Intermediate Hamiltonians for a power-law potential in two dimensions

In the continuum in two dimensions, H = −∇² + V(r) (ħ = 1, mass ½), with V(r) = r⁵. Bound the lowest level E with |m| = 1 and with |m| = 2, by splitting off a solvable harmonic Hamiltonian H₀ and projecting the rest on N functions. Errors, in brackets, are relative to the kinetic energy.

Bounds are rounded outwards (lower ones down, upper ones up). Errors come from the printed numbers.

Write H = H₀ + W with W > 0. By Cauchy–Schwarz, W ≥ Σ|i⟩(B⁻¹)ᵢⱼ⟨j| for any N functions, where Bᵢⱼ = ⟨i|1/W|j⟩. Bazley takes H₀'s lowest eigenstates, so the levels are bounded below by those of an N×N matrix, but capped at the first level of H₀ that is left out. Ritz's upper bound uses ⟨i|W|j⟩ in place of B⁻¹. Integrals and eigenvalues are enclosed in interval arithmetic, and errors are measured from the middle of a validated node count's interval. The tables give that matrix's lowest eigenvalue (the lower end of its enclosure), the cap, and the resulting bounds.

For |m| = 1, 5.884641 < E < 5.884642, with a kinetic energy near 4.20, and the next level is between 16.09426 and 16.09427, with a kinetic energy near 11.5. The base potential 4r² − 3.3 leaves W = 3.3 − 4r² + r⁵. H₀'s levels begin 4.7, 12.7 and 20.7, and its first two reduced radial functions are r^(3/2) e^(−r²) and (1 − r²)r^(3/2) e^(−r²). In the first, ⟨1/W⟩ ≈ 5.71396, whose inverse 0.175010 replaces ⟨W⟩ ≈ 1.35622. For N = 2, with normalized functions, B ≈ [[5.713959, −2.360518], [−2.360518, 1.791431]] and B⁻¹ ≈ [[0.384088, 0.506102], [0.506102, 1.22509]].
N | matrix's lowest | cap | lower | Ritz | lower, next level
1 | 4.875 | 12.7 | 4.87 (24%) | 6.06 (4.2%) | 12.7 (30%)
2 | 5.055 | 20.7 | 5.05 (20%) | 6.01 (3.0%) | 13.9 (19%)
3 | 5.8331 | 28.7 | 5.833 (1.2%) | 5.913 (0.68%) | 14.6 (13%)
4 | 5.8554 | 36.7 | 5.855 (0.71%) | 5.8866 (0.047%) | 15.32 (6.7%)
6 | 5.883982 | 52.7 | 5.88398 (0.016%) | 5.88519 (0.013%) | 16.059 (0.31%)

Lowering the base to 4r² − 15 makes W more nearly constant, but lowers the caps. In its lowest state, ⟨1/W⟩ ≈ 0.0777801, whose inverse 12.8568 replaces ⟨W⟩ = 11 + 105√2 √π/128 ≈ 13.0562. For N = 2, with normalized functions, B ≈ [[0.0777801, 0.00123010], [0.00123010, 0.0641017]] and B⁻¹ ≈ [[12.8607, −0.246794], [−0.246794, 15.6049]].
N | matrix's lowest | cap | lower | Ritz | lower, next level
1 | 5.8568 | 1 | 1.00 (116%) | 6.06 (4.2%) | 1.0 (131%)
2 | 5.8550 | 9 | 5.855 (0.71%) | 6.01 (3.0%) | 9.0 (62%)
3 | 5.87541 | 17 | 5.8754 (0.22%) | 5.913 (0.68%) | 16.022 (0.63%)
4 | 5.88222 | 25 | 5.8822 (0.058%) | 5.8866 (0.047%) | 16.022 (0.63%)
6 | 5.884391 | 41 | 5.88439 (0.0060%) | 5.88519 (0.013%) | 16.0906 (0.032%)
The cap sets the lower bound on E at N = 1.
The lowered base gives the better lower bound on E at N = 2, 3, 4 and 6.

For |m| = 2, 9.96161 < E < 9.96162, with a kinetic energy near 7.12, and the next level is between 21.69040 and 21.69041, with a kinetic energy near 15.5. With the base 4r² − 3.3, H₀'s levels begin 8.7, 16.7 and 24.7, and its first two reduced radial functions are r^(5/2) e^(−r²) and (1 − 2r²/3)r^(5/2) e^(−r²). In the first, ⟨1/W⟩ ≈ 7.383097, whose inverse 0.135445 replaces ⟨W⟩ ≈ 1.92649. For N = 2, with normalized functions, B ≈ [[7.383097, 1.300996], [1.300996, 0.7574441]] and B⁻¹ ≈ [[0.194232, −0.333615], [−0.333615, 1.89325]].
N | matrix's lowest | cap | lower | Ritz | lower, next level
1 | 8.835 | 16.7 | 8.83 (16%) | 10.63 (9.4%) | 16.7 (32%)
2 | 8.883 | 24.7 | 8.88 (15%) | 10.055 (1.3%) | 18.6 (20%)
3 | 9.747 | 32.7 | 9.74 (3.1%) | 10.029 (0.95%) | 20.4 (8.3%)
4 | 9.9420 | 40.7 | 9.942 (0.28%) | 9.9703 (0.12%) | 20.4 (8.3%)
6 | 9.95753 | 56.7 | 9.9575 (0.058%) | 9.9629 (0.018%) | 21.657 (0.22%)

Lowering the base to 4r² − 15 makes W more nearly constant, but lowers the caps. In its lowest state, ⟨1/W⟩ ≈ 0.0769103, whose inverse 13.0022 replaces ⟨W⟩ = 9 + 945√2 √π/512 ≈ 13.6265. For N = 2, with normalized functions, B ≈ [[0.07691026, 0.008399384], [0.008399384, 0.05654386]] and B⁻¹ ≈ [[13.21658, −1.963274], [−1.963274, 17.97702]].
N | matrix's lowest | cap | lower | Ritz | lower, next level
1 | 10.0022 | 5 | 5.00 (70%) | 10.63 (9.4%) | 5.0 (108%)
2 | 9.9213 | 13 | 9.921 (0.57%) | 10.055 (1.3%) | 13.0 (56%)
3 | 9.9344 | 21 | 9.934 (0.39%) | 10.029 (0.95%) | 21.00 (4.5%)
4 | 9.95854 | 29 | 9.9585 (0.044%) | 9.9703 (0.12%) | 21.606 (0.54%)
6 | 9.96058 | 45 | 9.9605 (0.016%) | 9.9629 (0.018%) | 21.6813 (0.059%)
The cap sets the lower bound on E at N = 1.
The lowered base gives the better lower bound on E at N = 2, 3, 4 and 6.